A lower bound worked in full for HPCS, (4e, 3o)

The model geometry is planar Cs, with these bond lengths in Å: C–S 1.55; C–P 1.66; P–H 1.40. Angles: S–C–P 180°, H–P–C 94°. H is the Coulomb Hamiltonian of 4 electrons in the 3 natural orbitals of a ¹A′ CASSCF/cc-pVDZ solution, with 17 inner orbitals (15 a′, 2 a″) kept full.

Orbitals (Cs labels; main atomic weights):
1 (a″): π(C–S); S 3p 81%, C 2p 18%
2 (a″): π(C–P); P 3p 61%, C 2p 33%
3 (a″): π*(C–S, C–P); C 2p 47%, P 3p 39%

With E_pq = Σ_σ a†_pσ a_qσ, and leaving out the constant energy of the nuclei and inner orbitals, H = Σ h_pq E_pq + ½ Σ (pq|rs)(E_pq E_rs − δ_qr E_ps). The integrals below, rounded to whole millihartrees (mEh), define this finite model, whose lower bounds say nothing about the continuum. Those not related to them by permutation symmetry are zero.
h₁₁ = −1347, h₂₂ = −1188, h₃₃ = −1024, h₁₂ = −101, h₁₃ = 53, h₂₃ = 129
(11|11) = 437, (22|22) = 371, (33|33) = 370, (11|22) = 242, (11|33) = 288, (22|33) = 353
(12|12) = 24, (13|13) = 52, (23|23) = 102
(11|12) = −11, (11|13) = 33, (11|23) = −87, (12|13) = −34, (12|22) = 36, (12|23) = −19, (12|33) = 36, (13|22) = −53, (13|23) = 11, (13|33) = −51, (22|23) = 4, (23|33) = −30

Enclose its lowest singlet energy E by a trial state and a certificate short enough to check.

Energy bounds are rounded outwards (lower ones down, upper ones up), and floors on eigenvalues are rounded down. Gaps come from the printed energies.

The determinant Φ with occupations |220⟩ has E₀ = 2h₁₁ + 2h₂₂ + (11|11) + (22|22) + 4(11|22) − 2(12|12) = −3342. These orthogonal functions have its spin:
E₃₂²Φ/2, with coupling to Φ (23|23) = 102, lies −2h₂₂ + 2h₃₃ − (22|22) + (33|33) − 4(11|22) + 4(11|33) + 2(12|12) − 2(13|13) = 455 above it
E₃₁²Φ/2, with coupling to Φ (13|13) = 52, lies −2h₁₁ + 2h₃₃ − (11|11) + (33|33) − 4(11|22) + 4(22|33) + 2(12|12) − 2(23|23) = 867 above it
On Φ and these, H − E₀ has the lower triangle [0; 102, 455; 52, 24, 867]. The coefficients 1, −0.21, −0.05 give E ≤ −3342 − 25.303/1.0466 ≤ −3366.17. Full CI, which is numerically exact, gives E ≤ −3366.184, so the correlation energy E₀ − E is 24.184 mEh.

On 4 electrons, H is a sum over pairs of K = (h + h′)/3 + v, where h and h′ act on the pair's two electrons and v is their repulsion. A singlet has on average 3 singlet and 3 triplet pairs. Each costs at least K's lowest eigenvalue for its spin (the D condition). The normalized pair 11 has 2×(−1347)/3 + 437 = −461.0, and 12 has (−1347 − 1188)/3 + 242 ± 24. Here are K's blocks, as rounded lower triangles, each with a floor on its eigenvalues that was proved by exact elimination.
Singlet 11, 12, 13, 22, 23, 33: [−461.0; −63.2, −579.0; 71.7, −78.0, −450.3; 24.0, 3.3, −26.9, −421.0; −48.1, −54.3, 13.3, 66.5, −282.3; 52.0, 15.6, −47.1, 102.0, 18.4, −312.7] ≥ −633.0
Triplet 12, 13, 23: [−627.0; −10.0, −554.3; 16.3, −8.7, −486.3] ≥ −630.0
So E ≥ −3×633.0 − 3×630.0 = −3789.0, a gap of 1748% of the correlation energy.

Holes give the Q condition. The full shell has the Fock elements F₁₁ = −1347 + 437 + 2×242 − 24 + 2×288 − 52 = 74, F₂₂ = −1188 + 371 + 2×242 − 24 + 2×353 − 102 = 247, F₃₃ = −1024 + 370 + 2×288 − 52 + 2×353 − 102 = 474, F₁₂ = −15, F₁₃ = −52 and F₂₃ = −37, and the energy tr(h + F) = −2764. Its 2 holes have −F for h and the same repulsion, and form one singlet pair.
Singlet 11, 12, 13, 22, 23, 33: [289.00; 5.66, −55.00; 120.21, −84.00, −208.00; 24.00, 72.12, −26.87, −123.00; −48.08, −20.00, 62.00, 57.98, −266.00; 52.00, 15.56, 1.41, 102.00, 9.90, −578.00] ≥ −602.19
So E ≥ −2764 − 602.19 = −3366.19, which is exact but for rounding, since any state of one pair is allowed.